Three quarks of masses 3/2, 3 and 5 with linear forces alone

In the 3D continuum (ħ = 1), with no exchange symmetry imposed, H = p₁²/3 + p₂²/6 + p₃²/10 + Σ rᵢⱼ. Bound the lowest energy E at zero total momentum.

Final and intermediate bounds are rounded outwards (lower ones down, upper ones up), with their coefficients rounded in the safe direction. Gaps come from the printed numbers.

1. Sharing the kinetic energy. Each of these momenta is conjugate to its pair's separation, and is squared using p₁ + p₂ + p₃ = 0:
k₁₂ = 0.6p₁ − 0.4p₂, k₁₂² = 0.6p₁² + 0.4p₂² − 0.24p₃²
k₁₃ = 2p₁/3 − p₃/3, k₁₃² = 2p₁²/3 − 2p₂²/9 + p₃²/3
k₂₃ = p₂/2 − p₃/2, k₂₃² = −p₁²/4 + p₂²/2 + p₃²/2
The kinetic energy is at least 0.335k₁₂² + 0.266k₁₃² + 0.183k₂₃², term by term:
p₁²: 0.6·0.335 + (2/3)·0.266 − (1/4)·0.183 ≤ 1/3
p₂²: 0.4·0.335 − (2/9)·0.266 + (1/2)·0.183 ≤ 1/6
p₃²: −0.24·0.335 + (1/3)·0.266 + (1/2)·0.183 ≤ 0.1

2. The pairs. H is at least the sum of three pair Hamiltonians, each its ak² plus its potential. If φu > 0 and Q = r(h − ε)(φu)/φ ≥ 0, then h ≥ ε, by Barta's inequality. The polynomial u is the series solution of Q = 0, cut off and rounded down.
As 0.335 ≥ 1/2.99, pair 12 is at least h/2.99, with h = −∇² + 2.99r.
ε = 4.72, φ = exp(−2.8r): Q = −ru″ − (2 − 5.6r)u′ + (5.6 − 12.56r + 2.99r²)u.
Then u = 1 + 2.8r + 3.13r² + 1.70r³ gives Q ≥ 0.02r + 0.006r² + 7.139r³ − 12.00r⁴ + 5.083r⁵ ≥ 0, as 12.00² ≤ 4·7.139·5.083.
As 0.266 ≥ 1/3.76, pair 13 is at least h/3.76, with h = −∇² + 3.76r.
ε = 5.50, φ = exp(−3r): Q = −ru″ − (2 − 6r)u′ + (6 − 14.5r + 3.76r²)u.
Then u = 1 + 3r + 3.583r² + 2.062r³ gives Q ≥ 0.002r + 0.01r² + 8.8145r³ − 16.427r⁴ + 7.7531r⁵ ≥ 0, as 16.427² ≤ 4·8.8145·7.7531.
As 0.183 ≥ 1/5.47, pair 23 is at least h/5.47, with h = −∇² + 5.47r.
ε = 7.06, φ = exp(−3.4r): Q = −ru″ − (2 − 6.8r)u′ + (6.8 − 18.62r + 5.47r²)u.
Then u = 1 + 3.4r + 4.6r² + 3.0r³ gives Q ≥ 0.02r + 0.002r² + 14.5r³ − 30.7r⁴ + 16.4r⁵ ≥ 0, as 30.7² ≤ 4·14.5·16.4.
So E ≥ 4.72/2.99 + 5.50/3.76 + 7.06/5.47 ≥ 4.332.

3. A Gaussian. Take ψ = exp(−(3r₁₂² + 4r₁₃² + 6r₂₃²)/2), and read its coefficients as conductances, with Laplacian
L = [7, −3, −4; −3, 9, −6; −4, −6, 10].
With node 3 grounded, its inverse is [9, 3; 3, 7]/54.
The resistances Rᵢⱼ are 10 (12), 9 (13) and 7 (23), over 54. Each component of rᵢⱼ has the variance Rᵢⱼ/2, so ⟨r⟩ = 2√(R/π) and ⟨1/r⟩ = 2/√(πR), while ⟨pᵢ²⟩ = 3Lᵢᵢ/2. The kinetic energy is (3/4)(7/(3/2) + 9/3 + 10/5) = 29/4, and Σ⟨r⟩ = 2(√10 + √9 + √7)/√(54π) ≤ 1.3525.

4. The upper bound. Stretching that state by t gives ⟨H⟩ ≤ 29/(4t²) + 1.3525t. At t = 2.2, E ≤ 4.474.

Result: 4.332 ≤ E ≤ 4.474. The gap is 9.5% of the trial state's kinetic energy, (29/4)/2.2² ≈ 1.50. Exact pair levels, which guided each ε, would give 4.454, and a basis of Gaussians gives 4.464 (both uncertified).

Second case. With no exchange symmetry imposed, H = p₁²/3 + p₂²/6 + p₃²/10 + Σ (rᵢⱼ − 1/(4rᵢⱼ)).

1. Sharing the kinetic energy.
k₁₂ = 0.6p₁ − 0.4p₂, k₁₂² = 0.6p₁² + 0.4p₂² − 0.24p₃²
k₁₃ = 2p₁/3 − p₃/3, k₁₃² = 2p₁²/3 − 2p₂²/9 + p₃²/3
k₂₃ = 0.6p₂ − 0.4p₃, k₂₃² = −0.24p₁² + 0.6p₂² + 0.4p₃²
The kinetic energy is at least 0.302k₁₂² + 0.294k₁₃² + 0.185k₂₃², term by term:
p₁²: 0.6·0.302 + (2/3)·0.294 − 0.24·0.185 ≤ 1/3
p₂²: 0.4·0.302 − (2/9)·0.294 + 0.6·0.185 ≤ 1/6
p₃²: −0.24·0.302 + (1/3)·0.294 + 0.4·0.185 ≤ 0.1

2. The pairs.
As 0.302 ≥ 1/3.32, pair 12 is at least h/3.32, with h = −∇² − 0.83/r + 3.32r.
ε = 3.99, φ = exp(−3r): Q = −ru″ − (2 − 6r)u′ + (5.17 − 12.99r + 3.32r²)u.
Then u = 1 + 2.585r + 2.647r² + 1.265r³ gives Q ≥ 0.00245r + 0.00984r² + 3.5077r³ − 7.6444r⁴ + 4.1998r⁵ ≥ 0, as 7.6444² ≤ 4·3.5077·4.1998.
As 0.294 ≥ 1/3.41, pair 13 is at least h/3.41, with h = −∇² − 0.8525/r + 3.41r.
ε = 4.04, φ = exp(−3.1r): Q = −ru″ − (2 − 6.2r)u′ + (5.3475 − 13.65r + 3.41r²)u.
Then u = 1 + 2.673r + 2.869r² + 1.486r³ gives Q ≥ 0.0015 + 0.0024675r + 0.0091275r² + 5.5390r³ − 10.501r⁴ + 5.0672r⁵ ≥ 0, as 10.501² ≤ 4·5.5390·5.0672.
As 0.185 ≥ 1/5.41, pair 23 is at least h/5.41, with h = −∇² − 1.3525/r + 5.41r.
ε = 4.88, φ = exp(−3.7r): Q = −ru″ − (2 − 7.4r)u′ + (6.0475 − 18.57r + 5.41r²)u.
Then u = 1 + 3.02r + 3.67r² + 2.15r³ gives Q ≥ 0.0075 + 0.02145r + 0.03892r² + 8.918r³ − 20.08r⁴ + 11.63r⁵ ≥ 0, as 20.08² ≤ 4·8.918·11.63.
So E ≥ 3.99/3.32 + 4.04/3.41 + 4.88/5.41 ≥ 3.288.

3. A Gaussian. Take ψ = exp(−(2r₁₂² + 3r₁₃² + 5r₂₃²)/2), and read its coefficients as conductances, with Laplacian
L = [5, −2, −3; −2, 7, −5; −3, −5, 8].
With node 3 grounded, its inverse is [7, 2; 2, 5]/31.
The resistances Rᵢⱼ are 8 (12), 7 (13) and 5 (23), over 31. The kinetic energy is (3/4)(5/(3/2) + 7/3 + 8/5) = 5.45, Σ⟨1/r⟩ = 2√(31/π)·(1/√8 + 1/√7 + 1/√5) ≥ 7.4054, and Σ⟨r⟩ = 2(√8 + √7 + √5)/√(31π) ≤ 1.5626.

4. The upper bound. Stretching that state by t gives ⟨H⟩ ≤ 5.45/t² + 1.5626t − 1.8513/t. At t = 1.7, E ≤ 3.454.

Result: 3.288 ≤ E ≤ 3.454. The gap is 8.8% of the trial state's kinetic energy, 5.45/1.7² ≈ 1.89. Exact pair levels would give 3.384, and a basis of Gaussians gives 3.410 (both uncertified).